Lehmann's bounds on two ¹Σ⁺ levels of BeHeH⁵⁺ (line with spacings R and 3R/2, R = 1 bohr)

Two electrons move in the continuum around fixed nuclei: Be, He and H lie on a line in that order, with spacings R and 3R/2, where R = 1. In atomic units Ĥ = h₁ + h₂ + 1/r₁₂, with h = −∇²/2 − 4/r_Be − 2/r_He − 1/r_H. Energies omit the nuclear repulsion, 8/1 + 2/1.5 + 4/2.5 ≈ 10.933. The point group is C∞v, of whose rotations about the z axis only multiples of 45° are used to sort the states. In the sector ¹Σ⁺ (totally symmetric), the levels are E₀ ≤ E₁ ≤ …, with each multiplet counted once. Enclose the lowest few together.

Energy bounds are rounded outwards (lower ones and ρ down, upper ones up), and certified gaps are rounded up. The height above E₀ and its percentage come from the printed bounds.

The states of h below −1.09 are counted by the eigenvalues above 1 of its Birman–Schwinger kernel. Expanding that in 1950 Sturmians, with a bound on the rest, shows that eigenvalue number 32 is at most 0.978, so there are only 31: 11×σ + 6×π + 3×δ + φ. Gaussian orbitals |i⟩ approximate those, and 3×σ + 2×π more allow for correlation. Bounds on their residuals prove h ≥ Σ eᵢ|i⟩⟨i| − 1.09(1 − P), where P projects on all 38. These are the main ones used below, with their radius about the centre of charge, their mean inverse distance from each kind of centre (which shows where they sit) and their e:

orbital | √⟨r²⟩ | ⟨1/r_Be⟩ | ⟨1/r_He⟩ | ⟨1/r_H⟩ | e
1σ | 0.741 | 3.94 | 1.07 | 0.41 | −10.465
2σ | 0.770 | 1.23 | 2.33 | 0.63 | −6.012
3σ | 1.66 | 1.01 | 0.69 | 0.46 | −3.518
4σ | 1.7 | 0.75 | 0.80 | 1.12 | −3.222
5σ | 1.9 | 0.73 | 0.89 | 0.44 | −2.624
6σ | 2.4 | 0.60 | 0.63 | 0.80 | −1.917
7σ | 3.0 | 0.53 | 0.41 | 0.32 | −1.813

Without repulsion a configuration has its bare energy, the sum of its e. A state with an electron outside P is only known to lie above −10.465 − 1.09 = −11.555, a ceiling on every bound from these orbitals. Bazley's projection restores part of the repulsion: by Cauchy–Schwarz, 1/r₁₂ is at least the operator that is (Q r₁₂ Q)⁻¹ on a set Q of configurations and 0 elsewhere, so that replacement lowers every level.

Alone in Q, a configuration is lifted by 1/⟨r₁₂⟩, which is less than its true ⟨1/r₁₂⟩, while the others stay at their bare energies. The lowest few are:

sector | configuration | bare | ⟨r₁₂⟩ | bare + 1/⟨r₁₂⟩ | ⟨1/r₁₂⟩
¹Σ⁺ | (1σ)² | −10.465 − 10.465 = −20.930 | 0.5586 | −19.14 | 2.46
¹Σ⁺ | 1σ 2σ | −10.465 − 6.012 = −16.477 | 1.061 | −15.53 | 1.27
¹Σ⁺ | 1σ 3σ | −10.465 − 3.518 = −13.983 | 1.426 | −13.28 | 0.994
¹Σ⁺ | 1σ 4σ | −10.465 − 3.222 = −13.687 | 2.000 | −13.19 | 0.711
¹Σ⁺ | 1σ 5σ | −10.465 − 2.624 = −13.089 | 1.736 | −12.51 | 0.738
¹Σ⁺ | 1σ 6σ | −10.465 − 1.917 = −12.382 | 2.539 | −11.99 | 0.601
¹Σ⁺ | 1σ 7σ | −10.465 − 1.813 = −12.278 | 2.728 | −11.91 | 0.507

That projection supplies a ρ ≤ Eₙ. Take the lowest n Ritz functions ψ of K correlated Gaussians, with upper bounds λ and residuals r = (Ĥ − λ)ψ. If their matrix of (Ĥ − x)(Ĥ − ρ) has k negative eigenvalues, then at least k levels lie between x and ρ, so Eₙ₋ₖ > x. That is Lehmann's bound. Even with half its kinetic energy, h is certified to stay above −20. So with T the electrons' kinetic energy and any s > 0, Ĥ + c ≥ (T + s)/2 for c = 40 + s/2. Dividing the product by Ĥ + c gives a weighted bound, in which (ρ + c)μ takes the place of ‖r‖² when x is near λ, for a certified μ ≥ 2⟨r|(T + s)⁻¹|r⟩. For comparison, "one by one" estimates the gap from applying that to single functions from the top down, each taking as its ρ the better of the result for the level above and Bazley's bound on it.

¹Σ⁺ has 14·15/2 (σ⊗σ) + 8·9/2 (π⊗π) + 3·4/2 (δ⊗δ) + 1·2/2 (φ⊗φ) = 148 configurations. With Q made from the lowest orbitals:

orbitals | size of Q | E₀ ≥ | E₁ ≥ | E₂ ≥
1 | 1 | −19.140 | −16.477 | −13.983
2 | 3 | −19.097 | −15.484 | −13.983
4 | 4 | −19.091 | −15.482 | −13.983
5 | 7 | −19.068 | −15.472 | −13.687
7 | 16 | −19.044 | −15.444 | −13.279
13 | 22 | −19.040 | −15.442 | −13.279
18 | 47 | −19.024 | −15.422 | −13.252
31 | 94 | −19.016 | −15.415 | −13.244
34 | 113 | −18.981 | −15.393 | −13.241
38 | 148 | −18.838 | −15.336 | −13.206

Take n = 2, ρ = −13.206, s = 10 and c = 45. In brackets is each Ritz value's gap to its weighted lower bound, with both rounded outwards:

K | λ₀ | λ₁ | seconds
8 | −18.514 (1.351) | −15.094 (3.444) | 0.2
16 | −18.609 (0.264) | −15.204 (1.216) | 0.4
32 | −18.624 (0.052) | −15.242 (0.246) | 1.1
64 | −18.6278 (0.0070) | −15.248 (0.031) | 3.1
128 | −18.62822 (0.00057) | −15.2496 (0.0029) | 9.9
256 | −18.628261 (0.000055) | −15.24971 (0.00030) | 42

At K = 256, the certified gaps compare with the estimates from the matrix's diagonal alone:

level | ‖r‖²/(ρ − λ) | unweighted gap | μ(ρ + c)/(ρ − λ) | weighted gap | one by one
E₀ | 1.24/5.422261 ≈ 0.23 | 0.23 | 9.24×10⁻⁶·31.794/5.422261 ≈ 5.4×10⁻⁵ | 0.000055 | 8.1×10⁻⁵
E₁ | 1.35/2.04371 ≈ 0.66 | 0.67 | 1.85×10⁻⁵·31.794/2.04371 ≈ 0.00029 | 0.00030 | 0.00029

level | leading configurations (uncertified) | best enclosure | height above E₀
E₀ | (1σ)² 97% | [−18.628316, −18.628261] | —
E₁ | 1σ 2σ 96% | [−15.25001, −15.24971] | [3.378251, 3.378606] (±0.0053%)